A lower bound from overlapping impurity models for the cation of phenazine in the Hubbard model

The neutral parent is C₁₂H₈N₂, with the SMILES c1ccc2nc3ccccc3nc2c1. Its 14 heavy atoms, numbered in that order, have one π orbital each, and the 16 bonds are 1–2–…–14, 1–14, 4–13 and 6–11. The Hamiltonian is H = −t Σ hᵢⱼ + Σ εᵢnᵢ + U Σ nᵢ↑nᵢ↓, where hᵢⱼ = Σσ (c†ᵢσ cⱼσ + h.c.) hops along a bond. Here t = 1 and U = 2, so energies are in units of t. The site energy εᵢ is −0.5 on nitrogens 5 and 12, and 0 elsewhere.

We bound E₀, the lowest energy of this finite lattice model with 13 π electrons, by writing H as small impurity models plus free electrons.

Bounds are rounded outwards (lower ones down, upper ones up). Gaps and their percentages come from the printed numbers.

The Hückel levels are −2.524, −2, −1.612, −1.474, −1 (twice), −0.585, 0.208, 1 (twice), 1.290, 1.362, 2 and 2.336, so 13 free electrons leave an open shell, with one in the orbital at −0.585. The best determinant found gives −13.842 and a matrix-product state of bond dimension 320 gives E₀ ≤ −14.662. The difference, 0.820, serves as the correlation energy.

Let P be the spin-summed density matrix of free electrons at a temperature τ. For τ = 0.5, the best of seven tried for single atoms, the chemical potential is −0.32 and the occupations, each rounded from its full value, are 1.98, 1.93, 1.86, 1.82, 1.59 (×2), 1.26, 0.52, 0.13 (×2), 0.08, 0.07, 0.02 and 0.01. In P, atom i is tied to just one other orbital, its bath fᵢ ∝ Σ Pᵢⱼcⱼ over j ≠ i. Since 2n↑n↓ = (n − 1)² + (n − 1), we take from H, for each atom, the two-orbital piece (nᵢ − 1)² − vΣσ(c†ᵢσfᵢσ + h.c.) + a(nᵢ − 1) + b(Σσ f†ᵢσfᵢσ − 1), with fᵢ normalized. What remains has no interaction, and the lowest energies of all the parts add up to a lower bound, although the fᵢ overlap. A piece's lowest energy is taken over all electron numbers. Below, fᵢ is row i of 100P, rounded and without its smallest entries, for the first of the equivalent atoms; v, a and b are tuned; and the slack is the piece's mean in the symmetry-averaged trial state less its bound.

atoms | fᵢ ∝ | v | a | b | energy ≥ | slack
1, 2, 8, 9 | 57c₁₄ + 55c₂ − 13c₄ − 7c₁₂ + 5c₃ + 4c₆ + 4c₁₃ | 0.47 | 0.5 | 0.36 | −0.5681 | 0.063
3, 7, 10, 14 | 57c₂ + 50c₄ − 15c₁₄ − 6c₆ + 5c₁ − 3c₁₂ | 0.43 | 0.56 | 0.31 | −0.5056 | 0.073
4, 6, 11, 13 | 52c₅ + 50c₃ + 45c₁₃ − 13c₁ − 12c₁₁ − 6c₇ + 4c₂ + 4c₉ | 0.63 | 0.47 | 0.19 | −0.8690 | 0.059
5, 12 | 52c₄ + 52c₆ − 15c₁₂ − 7c₂ − 7c₈ − 3c₁₀ − 3c₁₄ | 0.34 | 0.28 | 0.23 | −0.3445 | 0.095

The 14 pieces add up to at least −8.4598. H's one-body matrix less theirs has eigenvalues e = −2.0724, −1.7470, −1.3344, −1.3137, −0.9418, −0.7395, −0.7318, −0.7292, −0.7257, −0.6674, −0.4934, −0.4719, 0.0206 and 0.3676, and the remainder is Σ e(n − 1) over those orbitals, plus Σεᵢ + (U/2)(13 − 14) = −2. With 13 electrons Σ e(n − 1) is at least −5.450, so E₀ ≥ −2 − 5.45 − 8.4598 = −15.9098. The 14 pieces' slacks add up to 0.970, which is 78% of the 1.2478 between this and the upper bound.

With P unrounded, τ sets how far the baths reach. A piece can also be a bond with its baths (orthogonalized to it and each other), any one-body terms and tuned shares of U. Each bound is found and verified in about 0.09 s for atoms and 0.4 s for bonds, and gaps are shares of the correlation energy.

τ | neighbours' share of Σ Pᵢⱼ², i ≠ j | E₀ ≥ from 14 atoms | gap | E₀ ≥ from 16 bonds | gap
0.1 | 87% | −16.095 | 175% | −15.431 | 94%
0.2 | 89% | −16.163 | 183% | −15.388 | 89%
0.3 | 91% | −16.095 | 175% | −15.348 | 84%
0.5 | 95% | −15.911 | 152% | −15.308 | 79%
0.7 | 97% | −15.912 | 152% | −15.324 | 81%
1 | 99% | −16.055 | 170% | −15.390 | 89%
2 | 99.9% | −16.286 | 198% | −15.509 | 103%

At τ = 0.5, the 22 connected triples with their baths (up to six orbitals, 21 s) give E₀ ≥ −14.962, a gap of 37%. Without baths, the bounds and gaps are −19.806 (627%) for atoms, −18.472 (465%) for bonds, −16.745 (254%) for triples and −15.903 (151%) for connected sets of four. At best, −14.962 ≤ E₀ ≤ −14.662. At other U, the best of those temperatures give:

U | best determinant | E₀ ≤ | τ | E₀ ≥ from atoms | gap | τ | E₀ ≥ from bonds | gap
0.5 | −18.309 | −18.360 | 0.2 | −18.625 | 520% | 0.1 | −18.498 | 271%
1 | −16.815 | −17.022 | 0.3 | −17.587 | 273% | 0.3 | −17.320 | 144%
4 | −9.071 | −11.180 | 1 | −13.645 | 117% | 1 | −12.325 | 54%
8 | −5.895 | −7.770 | 2 | −11.289 | 188% | 2 | −9.575 | 96%